Stark shift of 2-methylaziridine at 200 kV/cm

Treat 2-methylaziridine (SMILES CC1CN1) as a rigid rotor with principal axes a, b and c, ignoring nuclear spin and any torsion or inversion (whose tunnelling can average away a component of a real dipole). Its calculated dipole (B3LYP/def2-SVPD) is 0.13 D along the a axis, 0.75 D along the b axis and 1.44 D along the c axis. With no angular momentum about the field, a state is a function of the field's direction n = (x, y, z) in the frame (a, b, c). In GHz, with its rounded rotational constants, a coupling of 0.5034 per D·kV/cm and L = −i n×∇ on the unit sphere,

H = 17.1 L_x² + 6.45 L_y² + 5.71 L_z² − 13x − 76y − 145z.

Bound its lowest eigenvalue E, and how well 200 kV/cm orients the dipole. All claims are about this model, not about experiment.

Bounds, including derived ones and any figure marked "at least", are rounded outwards (lower ones down, upper ones up), and the field term's minimum is rounded down. Gaps and percentages come from the printed bounds.

The field term alone gives E ≥ −164.226. To use the kinetic energy, take Barta's bound E ≥ min Hψ/ψ with ψ = exp(k·n). The linear part of this local energy is (12.16k_x − 13)x + (22.81k_y − 76)y + (23.55k_z − 145)z, and the rest is −17.1(n×k)_x² − 6.45(n×k)_y² − 5.71(n×k)_z². Cancelling the linear part, with k ≈ (1.07, 3.33, 6.16), proves E ≥ −845, worse than before. The better choice k = (0.2, 0.94, 1.78) has

Hψ/ψ ≈ −10.568x − 54.559y − 103.081z − 25.482x² + 2.147xy + 4.592xz − 54.408y² + 57.223yz − 15.368z².

Add 69.63(x² + y² + z² − 1), which is zero, and complete the squares:

44.15(x + 0.02432y + 0.05201z − 0.1197)² + 15.2(y + 1.879z − 1.787)² + 0.4811(z − 0.5075)² − 118.897.

Done in exact fractions, this gives E ≥ −118.90.

From above, k = (0.3, 1.2, 2.3) has |⟨n⟩| = coth 2|k| − 1/(2|k|) = 0.808598, with |k| = 2.61151, and energy (0.808598/2.61151)(6.08·0.3² + 11.405·1.2² + 11.775·2.3² − 13·0.3 − 76·1.2 − 145·2.3). Hence E ≤ −108.1.

For a convergent ladder, keep the spherical harmonics up to J, and within the rest replace the field term by its minimum, about −164.226. That lowers H and leaves only shell J + 1 coupled; higher shells lie above 5.71(J + 2)(J + 3) − 164.226. At J = 0 the coupled levels solve E = −13²/[3(−152.1 − E)] − 76²/[3(−141.4 − E)] − 145²/[3(−140.7 − E)], and the bound is the least of all these.

J | lower | Ritz (upper) | gap/|E| | time
0 | −189 | 0 | 173% | 5 ms
1 | −160 | −83 | 70% | 4 ms
2 | −128 | −104 | 22% | 5 ms
3 | −110.7 | −108.6 | 1.9% | 6 ms
4 | −109.33 | −109.22 | 0.10% | 8 ms
5 | −109.2747 | −109.2704 | 0.0039% | 8 ms
6 | −109.27297 | −109.27283 | 0.00013% | 10 ms
7 | −109.27293 | −109.27291 | 1.8×10⁻⁵% | 10 ms

So the exponentials miss E by 8.8% from below and 1.1% from above, and the ladder passes them at J = 3 and J = 3. Second-order perturbation theory, −(13²/12.16 + 76²/22.81 + 145²/23.55)/3 = −387, is too low by at least 270. Harmonic libration about the field, with quanta 45.45 and 74.79, gives half their sum less 164.226, or −104.1, too high by at least 5.1. Taken alone, the dipole along a gives [−3.8001, −3.8000], the dipole along b gives [−40.778, −40.777] and the dipole along c gives [−93.429, −93.428]; their sum is too low by at least 28.

E is concave in the field, and its slope against the relative field is −√(13² + 76² + 145²)⟨cos⟩, for the angle between dipole and field. At 198 and 202 kV/cm it is at least −107.9333 and −110.6142, against at most −109.2729 midway. So (−107.9333 + 109.2729)/0.01 ≤ √(13² + 76² + 145²)⟨cos⟩ ≤ (−109.2729 + 110.6142)/0.01, and for 2-methylaziridine ⟨cos⟩ lies in [0.8157, 0.8168]. The last Ritz state has ⟨n⟩ = (0.077, 0.382, 0.718), uncertified, for a dipole along (0.079, 0.463, 0.883). The next eigenvalue of this H, 12.16 above E without a field, lies in [−66.62216, −66.62209] by the last row's matrices, which is 42.6507 to 42.6509 above it.

Gaps and ratios use the printed bounds unless stated. Intermediate decimals and uncertified values are each rounded from full precision. The comparisons with E use the table's best bounds, which are tighter than the worked exponentials'.